A local average in the hard-core lattice gas on a two-dimensional net with coordination 4 and 5

The infinite net has sites A, B, C and D in each cell (x,y). The bonds are A–B, A–B(1,0), A–C, A–C(0,−1), B–C, B–D, B–D(0,−1), C–D, C–D(1,0) and their translates, where a bare letter means cell 0. Each site holds n = 0 or 1 particles. The Boltzmann weight has a factor (1 − nᵢnⱼ) for each bond and (1/2)^nᵢ for each site. Bound ⟨nᵢ⟩ on site B, averaged over the lattice's symmetries, in any periodic Gibbs state.

Bounds are rounded outwards (lower ones down, upper ones up), and the gaps between them come from the printed numbers.

Averaging over lattice symmetries keeps a state Gibbs. In a Gibbs state any finite set of free sites has Boltzmann probabilities given its boundary (the Dobrushin–Lanford–Ruelle equations), but the boundary's distribution is unknown. So any quantity's average lies between its least and greatest conditional mean, and terms that average to zero by symmetry may be added to it first. The tables give these conditional means, with one boundary state for each distinct row of means, and in each ⟨X⟩ is the wanted average. Boundary states that break an exclusion, or leave the free sites no allowed state, cannot occur and are left out.

Let site 0 = B be free, with the boundary 1 = A, 2 = A(−1,0), 3 = C, 4 = D, 5 = D(0,−1). Take X = n₀ and Y = n₃. By symmetry ⟨X⟩ = ⟨Y⟩.
boundary | odds 0:1 | X | Y | X − (X − Y) | X − (1/4)(X − Y)
00000 | 2:1 | 1/3 | 0 | 0 | 1/4
00001 | 1:0 | 0 | 0 | 0 | 0
00100 | 1:0 | 0 | 1 | 1.000 | 1/4
X − (X − Y) is least at 00000 and 00001, so ⟨X⟩ ≥ 0. X − (1/4)(X − Y) is greatest at 00000 and 00100, so ⟨X⟩ ≤ 1/4.

Let sites 0 = A and 1 = B be free, with the boundary 2 = B(1,0), 3 = C, 4 = C(0,−1), 5 = A(−1,0), 6 = D, 7 = D(0,−1). Take X = n₁, Y = n₃ and V = (n₂ + n₃ + n₄)/3. By symmetry ⟨X⟩ = ⟨Y⟩ and ⟨X⟩ = ⟨V⟩.
boundary | odds 00:01:10 | X | Y | V | X + (1/2)(X − Y) − (3/2)(X − V) | X − (4/13)(X − Y) + (3/13)(X − V)
000000 | 2:1:1 | 1/4 | 0 | 0 | 0 | 3/13
000001 | 2:0:1 | 0 | 0 | 0 | 0 | 0
001000 | 2:1:0 | 1/3 | 0 | 1/3 | 0.500 | 3/13
001010 | 1:0:0 | 0 | 0 | 1/3 | 0.500 | −0.077
010000 | 1:0:0 | 0 | 1 | 1/3 | 0 | 3/13
011000 | 1:0:0 | 0 | 1 | 2/3 | 0.500 | 0.154
101000 | 2:1:0 | 1/3 | 0 | 2/3 | 1.000 | 0.154
101010 | 1:0:0 | 0 | 0 | 2/3 | 1.000 | −0.154
111000 | 1:0:0 | 0 | 1 | 1 | 1.000 | 0.077
X + (1/2)(X − Y) − (3/2)(X − V) is least at 000000, 000001 and 010000, so ⟨X⟩ ≥ 0. X − (4/13)(X − Y) + (3/13)(X − V) is greatest at 000000, 001000 and 010000, so ⟨X⟩ ≤ 3/13.

Let sites 0 = A, 1 = B and 2 = D be free, with the boundary 3 = B(1,0), 4 = C, 5 = C(0,−1), 6 = A(−1,0), 7 = D(0,−1), 8 = B(0,1), 9 = C(−1,0). Take X = n₁, Y = n₄, V = (n₀ + n₂)/2 and W = (n₆ + n₇)/2. By symmetry ⟨X⟩ = ⟨Y⟩ and ⟨V⟩ = ⟨W⟩.
boundary | odds 000:001:010:100:101 | X | Y | V | W | X − (1/15)(X − Y) − (5/13)(V − W) | X − (1/4)(X − Y)
0000000 | 4:2:2:2:1 | 2/11 | 0 | 3/11 | 0 | 0.065 | 0.136
0000001 | 2:0:1:1:0 | 1/4 | 0 | 1/8 | 0 | 0.185 | 0.188
0000100 | 4:2:0:2:1 | 0 | 0 | 1/3 | 1/2 | 5/78 | 0
0000101 | 2:0:0:1:0 | 0 | 0 | 1/6 | 1/2 | 0.128 | 0
0001100 | 4:2:0:2:1 | 0 | 0 | 1/3 | 1 | 0.256 | 0
0001110 | 2:0:0:1:0 | 0 | 0 | 1/6 | 1 | 0.321 | 0
0010001 | 2:0:1:0:0 | 1/3 | 0 | 0 | 0 | 0.311 | 1/4
0011010 | 1:0:0:0:0 | 0 | 0 | 0 | 1/2 | 0.192 | 0
0100000 | 1:0:0:0:0 | 0 | 1 | 0 | 0 | 0.067 | 1/4
0100100 | 1:0:0:0:0 | 0 | 1 | 0 | 1/2 | 0.259 | 1/4
0101100 | 1:0:0:0:0 | 0 | 1 | 0 | 1 | 0.451 | 1/4
1001110 | 1:0:0:0:0 | 0 | 0 | 0 | 1 | 0.385 | 0
X − (1/15)(X − Y) − (5/13)(V − W) is least at 0000100, so ⟨X⟩ ≥ 5/78. X − (1/4)(X − Y) is greatest at 0010001, 0100000 and two other rows, so ⟨X⟩ ≤ 1/4.

Let sites 0 = A, 1 = B and 2 = C be free, with the boundary 3 = B(1,0), 4 = C(0,−1), 5 = A(−1,0), 6 = D, 7 = D(0,−1), 8 = A(0,1), 9 = D(1,0). Take X = (n₁ + n₂)/2, Y = (n₃ + n₄)/2, V = n₀ and W = n₆. By symmetry ⟨X⟩ = ⟨Y⟩ and ⟨V⟩ = ⟨W⟩.
boundary | odds 000:001:010:100 | X | Y | V | W | X + (3/13)(X − Y) − (2/7)(V − W)
0000000 | 2:1:1:1 | 1/5 | 0 | 1/5 | 0 | 0.189
0000001 | 2:0:1:1 | 1/8 | 0 | 1/4 | 0 | 0.082
0000101 | 2:0:0:1 | 0 | 0 | 1/3 | 0 | −0.095
0001000 | 2:0:0:1 | 0 | 0 | 1/3 | 1 | 0.190
0100000 | 2:1:1:0 | 1/4 | 1/2 | 0 | 0 | 5/26
0100001 | 2:0:1:0 | 1/6 | 1/2 | 0 | 0 | 0.090
0101000 | 1:0:0:0 | 0 | 1/2 | 0 | 1 | 0.170
0110001 | 1:0:0:0 | 0 | 1/2 | 0 | 0 | −0.115
1100000 | 2:1:1:0 | 1/4 | 1 | 0 | 0 | 0.077
1100010 | 2:0:1:0 | 1/6 | 1 | 0 | 0 | −0.026
1101000 | 1:0:0:0 | 0 | 1 | 0 | 1 | 0.055
1110010 | 1:0:0:0 | 0 | 1 | 0 | 0 | −0.231
X is least at 0000101, 0001000 and four other rows, so ⟨X⟩ ≥ 0. X + (3/13)(X − Y) − (2/7)(V − W) is greatest at 0100000, so ⟨X⟩ ≤ 5/26.

Using every such identity gives a linear program for the boundary states' probabilities. Each row below adds one set of free sites, which replaces any that it contains. Gaps are relative to |⟨nᵢ⟩|, which is 0.125 at the last row's midpoint.
region added | unknowns | ⟨nᵢ⟩ ≥ | ⟨nᵢ⟩ ≤ | gap | time
each single site | 20 | 0.000 | 0.250 | 200% | <0.01 s
B, C | 31 | 0.000 | 0.250 | 200% | <0.01 s
A, B | 60 | 0.074 | 0.165 | 73% | 0.02 s
A, B(1,0) | 99 | 0.101 | 0.133 | 26% | 0.05 s
A, B, C | 81 | 0.103 | 0.132 | 23% | 0.03 s
A, B, D | 123 | 0.109 | 0.132 | 18% | 0.04 s
A, B, C, D | 66 | 0.109 | 0.132 | 18% | 0.03 s
D(1,−1), A, A(1,0), B(1,0), D(1,0) | 111 | 0.115 | 0.130 | 12% | 0.03 s
A, B, C, D, D(1,0), A(0,1) | 90 | 0.1214 | 0.1298 | 6.7% | 0.03 s
A, C, B(1,0), C(1,0), D(1,0), A(1,1), B(1,1) | 270 | 0.1219 | 0.1284 | 5.2% | 0.1 s

In row 10, the range is [0.0747, 0.3334] from one region and its own symmetries alone, [0.1085, 0.1508] with identities between single sites and [0.1215, 0.1285] with those between pairs. With the weight (1/2)^(nᵢ) changed to w^(nᵢ), row 10 gives [0.0929, 0.0939] at w = 1/5, [0.1125, 0.1155] at w = 1/3, [0.1224, 0.1333] at w = 2/3 and [0.1189, 0.1337] at w = 4/5.